24 strictly correlated electrons in a Gaussian dot with a dome-shaped core

In the continuous plane, 24 electrons have a density ρ that is the sum of a part ∝ (1 − r²/4) for r < 2, holding 3, and a part ∝ exp(−r²/4), holding 21. Pairs at distance d repel with w = 1/d. V is the least mean repulsion of any plan, a joint distribution of the 24 positions with density ρ.

Bounds on V are rounded outwards (lower ones down, upper ones up), and percentages come from the printed numbers unless stated otherwise.

A first bound uses only ∫r²ρ = 3·(4/3) + 21·4 = 88. As Σ_{i<j} d² = 24Σ|r_i|² − |Σr_i|², the mean d² of the 276 pairs is at most (2/23)·88 ≈ 7.65, and since w is falling and convex in d², V is at least 276 times w at that d²: V ≥ 99.

Upper bounds. The mean number N(r) within r is 1, 2, … at r = 0.389, 0.555, 0.687, 0.801, 0.906, 1.00, 1.10, 1.19, 1.28, 1.37, 1.46, 1.55, 1.64, 1.74, 1.85, 1.97, 2.10, 2.24, 2.40, 2.58, 2.79, 3.07, 3.49. Cut ρ into 2400 thin annuli of equal weight, deal them into 100 equally likely configurations, optimize each one's angles and rotate it at random. Placing electrons at N(r) = t, 1 + t, 2 + t, … for 0 < t < 1 gives V ≤ 145.741, the zigzag t, 2 − t, 2 + t, 4 − t, 4 + t, … gives 145.631, and annealing the deal gives 145.452 (17 s).

Lower bounds. Suppose w ≥ g = u(r) + u(r′) + Σ_{l≤L} K_l(r, r′) cos lθ at all radii and mutual angles θ, where each kernel K_l is positive semidefinite. Summed over all pairs and self-pairs, its term is a sum of squared multipole moments, which average at least those of ρ (zero for l > 0). So V ≥ 23∫ρu + ½∬ρρK₀ − ½Σ∫ρK_l(r, r). A semidefinite program finds g in 22 radial splines, and interval arithmetic checks it everywhere, lowering it slightly where needed. Gaps to the best plan are relative to its repulsion:
L | unknowns | V ≥ | gap | time | g at r = r′ = 1.5
0 | 253 | 96.527 | 34% | 6 s | 0.333
1 | 506 | 124.628 | 14% | 11 s | 0.470 + 0.208 cos θ
2 | 759 | 135.812 | 6.6% | 12 s | 0.552 + 0.329 cos θ + 0.110 cos 2θ
3 | 1012 | 140.924 | 3.1% | 15 s | 0.608 + 0.416 cos θ + 0.183 cos 2θ + 0.066 cos 3θ
4 | 1265 | 143.357 | 1.4% | 16 s | 0.647 + 0.474 cos θ + 0.229 cos 2θ + 0.105 cos 3θ + 0.037 cos 4θ
6 | 1771 | 145.051 | 0.28% | 20 s | 0.698 + 0.559 cos θ + 0.300 cos 2θ + 0.164 cos 3θ + 0.085 cos 4θ + 0.038 cos 5θ + 0.012 cos 6θ
8 | 2277 | 145.308 | 0.099% | 33 s | 0.717 + 0.593 cos θ + 0.329 cos 2θ + 0.189 cos 3θ + 0.106 cos 4θ + 0.055 cos 5θ + 0.025 cos 6θ + 0.010 cos 7θ + 0.002 cos 8θ
12 | 3289 | 145.320 | 0.091% | 66 s | 0.719 + 0.596 cos θ + 0.332 cos 2θ + 0.191 cos 3θ + 0.108 cos 4θ + 0.057 cos 5θ + 0.027 cos 6θ + 0.011 cos 7θ + 0.003 cos 8θ + 0.001 cos 9θ
Terms of g under 0.0005 in size are left out.

So 145.320 ≤ V ≤ 145.452. What follows is uncertified. In the best plan, multipole fluctuations account for 5% of the unrounded gap (l = 1), 3% (l = 2), 4% (l = 3), 5% (l = 4) and 4% (l = 5). The rest is any other l, w − g on the plan's pairs, and discretization.

The bound's derivative approximates the Kantorovich potential v = δV/δρ; a trap −v would balance the repulsion. The last three columns are averages over the best plan, for an electron at r and for the count within r:
r | N(r) | ρ | v − v(4.3) | r² × outward force | distance to nearest neighbour | count's variance
0.17 | 0.19 | 2.1 | 12.7 | 0.03 | 0.72 | 0.2
0.3 | 0.60 | 2.1 | 12.5 | 0.13 | 0.71 | 0.2
0.7 | 3.11 | 1.9 | 11.6 | 1.58 | 0.73 | 0.3
0.97 | 5.65 | 1.7 | 10.6 | 3.88 | 0.76 | 0.7
1.2 | 8.12 | 1.5 | 9.57 | 6.63 | 0.78 | 0.4
1.4 | 10.35 | 1.3 | 8.62 | 9.43 | 0.81 | 0.6
1.7 | 13.57 | 0.94 | 7.18 | 13.63 | 0.91 | 0.6
1.9 | 15.45 | 0.72 | 6.26 | 16.26 | 0.97 | 0.5
2.3 | 18.40 | 0.45 | 4.60 | 20.12 | 1.1 | 0.4
2.8 | 21.04 | 0.24 | 2.94 | 22.58 | 1.4 | 0.4
3.8 | 23.43 | 0.045 | 0.736 | 23.98 | 2.1 | 0.4
4.3 | 23.79 | 0.016 | 0 | 24.10 | 2.5 | 0.2

How closely the rounded series for g follow w at r = r′ = 1.5 (rounded and not yet lowered, they can slightly exceed it):
θ | w | L = 1 | L = 2 | L = 4 | L = 12
15° | 2.554 | 0.671 | 0.965 | 1.396 | 1.781
30° | 1.288 | 0.650 | 0.892 | 1.153 | 1.260
45° | 0.871 | 0.617 | 0.785 | 0.871 | 0.869
60° | 0.667 | 0.574 | 0.662 | 0.646 | 0.665
75° | 0.548 | 0.524 | 0.542 | 0.516 | 0.548
90° | 0.471 | 0.470 | 0.442 | 0.455 | 0.471
105° | 0.420 | 0.416 | 0.372 | 0.419 | 0.420
120° | 0.385 | 0.366 | 0.333 | 0.382 | 0.385
150° | 0.345 | 0.290 | 0.322 | 0.333 | 0.345
180° | 0.333 | 0.262 | 0.333 | 0.334 | 0.333

Each program's dual is a relaxed pair distribution. In any plan 24 + 2⟨Σ_{i<j} cos lθ⟩ is a mean square, but these distributions need to keep it nonnegative only for l ≤ L:
l | L = 1 | L = 2 | L = 4 | L = 12 | plan
1 | 0.2 | 0.1 | 0.3 | 0.2 | 0.2
2 | −519 | 0.9 | 0.5 | 1.4 | 1.2
3 | 92 | −501 | 3 | 0.5 | 1.0
4 | 547 | 109 | 2.5 | 6 | 7
5 | −85 | 63 | −422 | 6 | 2.7
6 | −468 | 501 | 132 | 4 | 5